N-representability conditions beyond T1 and T2: two O–O σ bonds and two lone pairs of trioxidane with its O1–O2 and O2–O3 bonds stretched to 2.50 Å

Trioxidane (H₂O₃, SMILES OOO, with its heavy atoms numbered from the left), with its O1–O2 and O2–O3 bonds stretched from 1.39 to 2.50 Å. We keep 8 electrons in 6 atom-centred combinations of RHF/6-31G orbitals, and freeze the other 18. They are 1 = p(O1→O2), 2 = p(O2→O1), 3 = p(O2→O3), 4 = p(O3→O2), 5 = p(O1), 6 = p(O3).

H = Σ h_pq E_pq + ½ Σ (pq|rs)(E_pq E_rs − δ_qr E_ps), where E_pq = a_p†a_q + b_p†b_q, and a and b annihilate up and down electrons. Our bounds are for this finite model, defined by these rounded integrals, with h_pq = h_qp, (pq|rs) = (qp|rs) = (rs|pq) and all others zero. All energies are in millihartree.
h11 = −2830, h22 = −2641, h33 = −2641, h44 = −2830, h55 = −2809, h66 = −2809, h12 = 5, h14 = 5, h15 = 4, h23 = −1, h25 = 1, h34 = 5, h36 = −1, h46 = −4
(11|11) = 770, (11|22) = 242, (11|33) = 220, (11|44) = 135, (11|55) = 704, (11|66) = 131, (22|22) = 774, (22|33) = 695, (22|44) = 220, (22|55) = 221, (22|66) = 204, (33|33) = 774, (33|44) = 242, (33|55) = 204, (33|66) = 221, (44|44) = 770, (44|55) = 131, (44|66) = 704, (55|55) = 796, (55|66) = 129, (66|66) = 796
(12|12) = 4, (15|15) = 39, (23|23) = 39, (34|34) = 4, (46|46) = 39
(11|12) = −14, (11|14) = −2, (11|23) = −1, (11|24) = 2, (11|35) = 2, (11|36) = 1, (11|46) = 2, (22|12) = −13, (22|13) = 1, (22|14) = 1, (22|23) = 1, (22|24) = 1, (22|26) = −2, (22|34) = −13, (22|35) = 1, (22|46) = −1, (33|12) = −13, (33|13) = 1, (33|14) = 1, (33|15) = 1, (33|23) = 1, (33|24) = 1, (33|26) = −1, (33|34) = −13, (33|35) = 2, (44|13) = 2, (44|14) = −2, (44|15) = −2, (44|23) = −1, (44|25) = −1, (44|26) = −2, (44|34) = −14, (55|12) = −14, (55|14) = −2, (55|23) = −1, (55|24) = 1, (55|35) = 3, (55|36) = 1, (55|46) = 2, (66|13) = 1, (66|14) = −2, (66|15) = −2, (66|23) = −1, (66|25) = −1, (66|26) = −3, (66|34) = −14
(12|34) = 1, (13|23) = −1, (15|23) = −1, (15|25) = −1, (23|24) = −1, (23|46) = 1, (36|46) = −1

We want a narrow window on the energy E of the lowest singlet. What should we reach for if even the three-index conditions T1 and T2 aren't enough? The variational 2-RDM (two-electron reduced density matrix) lower bound, or bootstrap, is a semidefinite program. Its unknowns are the one- and two-body moments (expectation values), and it minimizes ⟨H⟩ under conditions that the true state meets. The moments that it finds, the minimizer, need not be those of any state. They can be taken real, and averaged over spin rotations. We start with the sum rules ⟨N⟩ = 8, ⟨E_pq N⟩ = 8⟨E_pq⟩ and ⟨S²⟩ = 0, and with ⟨O†O⟩ ≥ 0 for every O that removes two electrons (the P condition), adds two (Q) or moves one (G). Once we have added the three-index conditions, we set a target for the gap. At each step we try several further conditions, and keep the cheapest that meets the target, or else the cheapest that gains at least half as much as the best.

For orbital 1, say, n1 = E11, m1 = 2 − n1, q1 = n1 − 1, S1 is its spin, and s1 projects on single occupation. A configuration lists the number of electrons in each orbital. The upper bound comes from a trial state, here the lowest singlet eigenvector, at −13415.880. Its main configurations, with their weights rounded down, are 111122 40.3%, 111221 26.6%, 211112 26.6%, 211211 2.2%, 112022 0.58%, 021122 0.58%. Numbers are computed in floating point unless they are called proved. Proved bounds are rounded outwards. Unproved energies and gains can be off by 1 in their last digit, as we round them so that they add up. Working uses the printed numbers, an expectation value given without working uses the unrounded moments, and a 0 may be a small number rounded.

P, Q and G give −13424.054, which leaves a gap of 8.174. We show a few of the moments, rounded, in units of 10⁻⁴. We mostly pick ones that differ a lot from the trial state's, or that a test below depends on.
moment | meaning | trial state | minimizer
q2 | excess electrons in p(O2→O1) | 63 | 406
q2q3 | excess electrons in p(O2→O1) times excess electrons in p(O2→O3) | −14 | −302
q2q4 | excess electrons in p(O2→O1) times excess electrons in p(O3→O2) | 15 | 662
S1·S3 | spin correlation of p(O1→O2) and p(O2→O3) | −2976 | −1991
S2·S4 | spin correlation of p(O2→O1) and p(O3→O2) | −2976 | −1991
E21 | an electron from p(O1→O2) to p(O2→O1) | 2163 | 2490
E42E13 | electrons from p(O2→O1) to p(O3→O2) and from p(O2→O3) to p(O1→O2) | −267 | 2790
Against the trial state, the minimizer changes the terms of H that move no electrons by +3.86. Among the others, it saves most on moving an electron from p(O1→O2) to p(O2→O1) (−4.25), then an electron from p(O2→O3) to p(O3→O2) (−4.25).

Erdahl's T1 condition is ⟨O†O + OO†⟩ ≥ 0 for any sum O of products of three annihilators. The three-body terms cancel. T2 is like T1, but for products of a creator followed by two annihilators. The negative eigenvalues of the whole T1 matrix, over spin orbitals, add up to −3337 in those units, with most weight on products of the orbitals 122 (15%), 334 (15%), 223 (13%) and 233 (13%). Those of T2 add up to −31932, led by 1†26 (3%), 4†35 (3%), 1†23 (3%) and 4†23 (3%).

To find the numbered tests, we scan thousands of simple inequalities at the minimizer, and pick a few that it breaks, favouring short ones with a large estimated gain. For contrast, we sometimes add one that it meets.

(1) This tests the amplitude for moving two electrons from p(O2→O1) and p(O2→O3) to p(O1→O2) and p(O3→O2) with the T2 operators u = E42a2, v = E32a1 and w = E31a2, writing (u,v) for ⟨u†v + vu†⟩.
(u,u) = ⟨½ − ½ s2 − ½ q2q4⟩ = 5000 − ½(9458) − ½(662) = −60, which is already impossible
(v,v) = ⟨½ + ½ q1q2 − ½ q1q3 − ½ q2q3 − 2 S2·S3⟩ = 5000 + ½(−582) − ½(662) − ½(−302) − 2(2130) = 269
(w,w) = ⟨½ + ½ q1q2 − ½ q1q3 − ½ q2q3 − 2 S1·S3⟩ = 5000 + ½(−582) − ½(662) − ½(−302) − 2(−1991) = 8511
(u,v) = ⟨−½ E12E43 − ½ E42E13⟩ = −½(−2471) − ½(2790) = −159.5
(u,w) = ⟨½ E42E13⟩ = ½(2790) = 1395
(v,w) = ⟨−¼ − ¼ q1q2 + ¼ q1q3 + ¼ q2q3 − S1·S2 + S1·S3 + S2·S3⟩ = −2500 − ¼(−582) + ¼(662) + ¼(−302) − (−4045) + (−1991) + 2130 = 1919.5
For O = 6u + 3v − w, (O,O) = 36(−60) + 9(269) + 8511 + 36(−159.5) − 12(1395) − 6(1919.5) = −25227, which is impossible. The trial state gives 10101.

(2) X = q2 + q3, the electrons in p(O2→O1) and p(O2→O3) less 2, takes integer values, so X² ≥ X.
⟨X⟩ = ⟨q2 + q3⟩ = 406 + 406 = 812
⟨X²⟩ = ⟨2 − s2 − s3 + 2 q2q3⟩ = 20000 − 9458 − 9458 + 2(−302) = 480
⟨½X(X − 1)⟩ = ½(480) − ½(812) = −166, which is impossible. The trial state gives 130.

T2′ extends T2 by letting each of its two squares add its own single annihilators, on any of the same orbitals, to O.
Adding all of T1, which costs 2695, leaves 5.802. Adding all of T2′ as well, which costs 30201, leaves 1.757.

Step 1. Together they give −13417.637, which leaves a gap of 1.757. We set a target of 0.1.
moment | meaning | trial state | minimizer
q2 | excess electrons in p(O2→O1) | 63 | 274
q2q3 | excess electrons in p(O2→O1) times excess electrons in p(O2→O3) | −14 | −235
S1·S3 | spin correlation of p(O1→O2) and p(O2→O3) | −2976 | −2524
S1·S4 | spin correlation of p(O1→O2) and p(O3→O2) | 955 | 625
E21 | an electron from p(O1→O2) to p(O2→O1) | 2163 | 2316
Against the trial state, the minimizer changes the terms of H that move no electrons by +2.45. Among the others, it saves most on moving an electron from p(O1→O2) to p(O2→O1) (−1.71), then an electron from p(O2→O3) to p(O3→O2) (−1.71), then an electron from p(O1) to p(O2→O3) (−0.54).

(3) X = q2 + q3, the electrons in p(O2→O1) and p(O2→O3) less 2, takes integer values, so X² ≥ X.
⟨X⟩ = ⟨q2 + q3⟩ = 274 + 274 = 548
⟨X²⟩ = ⟨2 − s2 − s3 + 2 q2q3⟩ = 20000 − 9540 − 9540 + 2(−235) = 450
⟨½X(X − 1)⟩ = ½(450) − ½(548) = −49, which is impossible. The trial state gives 130.

(4) An orbital that is empty or doubly occupied acts as a spin ½ (Anderson's pseudospin), which adding a pair flips. W = ¼[(n4 − 1)(n5 − 1) − (E45² + E54²)] is a product of the pseudospins of p(O3→O2) and p(O1). It is ¼ or −¾ if neither is singly occupied, and otherwise 0. So W ≤ ¼(1 − s4).
⟨¼(1 − s4) − W⟩ = ⟨¼ − ¼ q4 − ¼ s4 + ¼ q4m5 + ½ E45²⟩ = 2500 − ¼(2921) − ¼(6912) + ¼(38) + ½(−1) ≈ 51, so it holds. The trial state gives 104.

We can ask that a few orbitals have a positive reduced density matrix, with only the electron numbers and spins that the other orbitals can complete. Its higher moments are new unknowns, shared with any other condition on those orbitals.
A condition's cost is its number of Lagrange multipliers: one for an equation or inequality, and r(r + 1)/2 for each spin block with r rows, which makes 2034 for P, Q and G. Its least eigenvalue is that of its matrix at the current minimizer, in the moments' units, with a row for each distinct product of operators. Its gain is the rise in the bound when we add it and solve again. A density matrix has a row for each allowed state. Higher moments are chosen to make the least eigenvalue as large as possible, even where kept conditions share them.
To search for good orbitals for a type and size of condition, we find its least eigenvalue on up to 20 sets, and try those where it is lowest. Other candidates may just take the orbitals of a numbered test.
condition | cost | least eigenvalue | gain
density matrix of {2,3} | 15 | −6.1 | 0.050
density matrix of {2,3,4} | 91 | −8.9 | 0.371
density matrix of {1,2,3,4} | 507 | −6.5 | 1.432
density matrix of {1,2,3,6} | 507 | −5.8 | 0.597
density matrix of {2,3,4,5} | 507 | −5.8 | 0.597
density matrices of all triples | 1820 | −12 | 1.279
We keep the density matrix of {1,2,3,4}, and the gap falls to 0.325.

Step 2.
moment | meaning | trial state | minimizer
S1·S4 | spin correlation of p(O1→O2) and p(O3→O2) | 955 | 799
S2·S6 | spin correlation of p(O2→O1) and p(O3) | −1380 | −1567
S3·S5 | spin correlation of p(O2→O3) and p(O1) | −1380 | −1567
E26 | an electron from p(O3) to p(O2→O1) | 190 | 306
E35 | an electron from p(O1) to p(O2→O3) | −190 | −306

The Brillouin conditions are ⟨[H, E_pq]⟩ = 0, which holds in any eigenstate.
condition | cost | least eigenvalue | gain
Brillouin conditions | 15 | – | 0.008
density matrix of {1,2,5} | 91 | −0.23 | 0.038
density matrix of {1,2,3,5} | 507 | −0.29 | 0.143
density matrix of {2,3,4,6} | 507 | −0.29 | 0.143
density matrix of {3,4,5,6} | 507 | −0.24 | 0.055
density matrices of all triples | 1820 | −0.23 | 0.075
We keep the density matrix of {1,2,3,5}, and the gap falls to 0.182.

Step 3. The unit is now 10⁻⁵.
moment | meaning | trial state | minimizer
S1·S4 | spin correlation of p(O1→O2) and p(O3→O2) | 9546 | 8248
S2·S6 | spin correlation of p(O2→O1) and p(O3) | −13803 | −15518
S3·S5 | spin correlation of p(O2→O3) and p(O1) | −13803 | −15455
E26 | an electron from p(O3) to p(O2→O1) | 1901 | 2794
E35 | an electron from p(O1) to p(O2→O3) | −1901 | −2432

condition | cost | least eigenvalue | gain
density matrix of {3,4,6} | 91 | −2.8 | 0.049
density matrix of {2,3,4,5} | 507 | −2.3 | 0.051
density matrix of {2,3,4,6} | 507 | −3.2 | 0.131
density matrix of {3,4,5,6} | 507 | −2.1 | 0.066
The last addition has raised the gain of the density matrix of {3,4,5,6} from 0.055 to 0.066. We keep the density matrix of {2,3,4,6}, and the gap falls to 0.051.

These three additions cost 1521, and meet the target. Leaving out each addition in turn would lose 0.198, 0.131 and 0.131. With our additions but without T2′, the gap would be 0.105.

For the conditions that we kept, the Lagrange multipliers write H as a constant plus terms with nonnegative expectation values (a sum-of-squares certificate, too long to print). Rounding them and the trial state, checking in exact arithmetic and rounding the result outwards proves −13415.932 ≤ E ≤ −13415.880.
Evaluating the certificate in the trial state shows where the remaining gap is, rounded so as to add up: 0.004 in Q, 0.008 in G, 0.002 in all of T1, 0.017 in all of T2′, 0.008 in the density matrix of {1,2,3,4}, 0.006 in the density matrix of {1,2,3,5} and 0.006 in the density matrix of {2,3,4,6}. The other condition has under 0.001.